A particle in a heptomino with two partitions

· A B
C D E
F G ·

A to G are unit squares. Walls of zero thickness stand between A and B and between C and F. Bound the lowest eigenvalue λ of the continuum −∇² in the lettered region, with ψ = 0 on its walls. Where is the coarse lower bound's slack?

Bounds are rounded outwards (lower ones down, upper ones up). Gaps come from the printed bounds.

Enlarging the region lowers λ, so the enclosing 3×3 box gives λ ≥ π²(1/9 + 1/9) ≥ 2.193. Rounding it into a disc of the same area 7 also lowers it (Faber–Krahn), so λ ≥ 2.4048²π/7 ≥ 2.595. Along a wall-to-wall chord of length ℓ, the kinetic energy is at least π²/ℓ² per unit probability. Summed over the axis-parallel chords through a point, 1/ℓ² is 1/9 + 1/9 = 2/9 in D; 1/9 + 1/4 = 13/36 in E and G; 1/9 + 1 = 10/9 in A and C; 1/4 + 1 = 5/4 in B and F. So λ ≥ 2π²/9 ≥ 2.193.

The inscribed 1×3 rectangle ADG gives λ ≤ 10π²/9 ≤ 10.97. A better trial state mixes the normalized ground states of four rectangles, each extended by zero: u₁ on ADG (1×3, level 10.97), u₂ on CDE (3×1, level 10.97), u₃ on BE (1×2, level 12.34) and u₄ on FG (2×1, level 12.34). Where they overlap, (∫uᵢuⱼ, ∫∇uᵢ·∇uⱼ) is (0.512, 1.13) for u₁u₂; (0.214, 0.767) for u₁u₄ and u₂u₃. These are rounded to the safe side, and ψ = 5u₁ + 5u₂ + u₃ + u₄ has ∫ψ² ≥ 81.88 and ∫|∇ψ|² ≤ 645.02, so λ ≤ 7.878.

Hersch's method gives each shared edge its own number p, and adds p∫ψ² over that edge to the energy on one side and −p∫ψ² on the other, which changes nothing in total. Each square then separates into intervals with these Robin coefficients at their ends (∞ at walls), and λ is at least the lowest square's level. The table gives each interval's two coefficients and its ground state, with rounded constants and coordinates measured within the square, and adds up the exact levels, each rounded down.

square | x ends: ground state | y ends: ground state | level ≥
A | (∞, ∞): sin(πx) | (−2.2, ∞): sinh(2.14(1−y)) | 9.86 − 4.58 = 5.28
B | (∞, ∞): sin(πx) | (−2.2, ∞): sinh(2.14(1−y)) | 9.86 − 4.58 = 5.28
C | (∞, −2.2): sinh(2.14x) | (∞, ∞): sin(πy) | −4.58 + 9.86 = 5.28
D | (2.2, 1.1): cos(1.57x − 0.95) | (1.1, 2.2): cos(1.57y − 0.61) | 2.44 + 2.44 = 4.88
E | (−1.1, ∞): sinh(0.553(1−x)) | (∞, 2.2): sin(2.33y) | −0.31 + 5.41 = 5.10
F | (∞, −2.2): sinh(2.14x) | (∞, ∞): sin(πy) | −4.58 + 9.86 = 5.28
G | (2.2, ∞): sin(2.33(1−x)) | (∞, −1.1): sinh(0.553y) | 5.41 − 0.31 = 5.10

Hence λ ≥ 4.88, set by D. Subdividing tightens this. Each row below uses the optimal p on its grid for the lower bound, and Rayleigh–Ritz with piecewise biquadratic functions for the upper one. Graded parts grow as 1:3:5:… from both ends.

parts per side | numbers p | functions | lower | upper | gap/upper | time
1 | 6 | 13 | 5.02 | 6.44 | 22% | 8 ms
2 equal | 40 | 81 | 5.22 | 6.29 | 17% | 10 ms
4 equal | 192 | 385 | 5.56 | 6.16 | 9.7% | 30 ms
8 equal | 832 | 1665 | 5.78 | 6.09 | 5.1% | 80 ms
8 graded | 832 | 1665 | 5.91 | 6.05 | 2.3% | 80 ms
16 graded | 3456 | 6913 | 5.995 | 6.036 | 0.68% | 0.5 s

The certificate's 4.88 closes 66% of the gap between Faber–Krahn's 2.595 and the upper bound 6.036.

With undivided squares, the best p makes all 7 levels equal, and their Lagrange multipliers act as probabilities. On the best trial state the 7 inequalities have a total slack of 6.036 − 5.02 ≈ 1.0. The shares, uncertified, are:

square | multiplier | trial probability | slack
D | 56.1% | 61.5% | 51.4%
E, G (each) | 14.5% | 12.3% | 16.2%
A, C (each) | 4.8% | 5.7% | 4.3%
B, F (each) | 2.6% | 1.3% | 3.8%
sum as rounded | 99.9% | 100.1% | 100.0%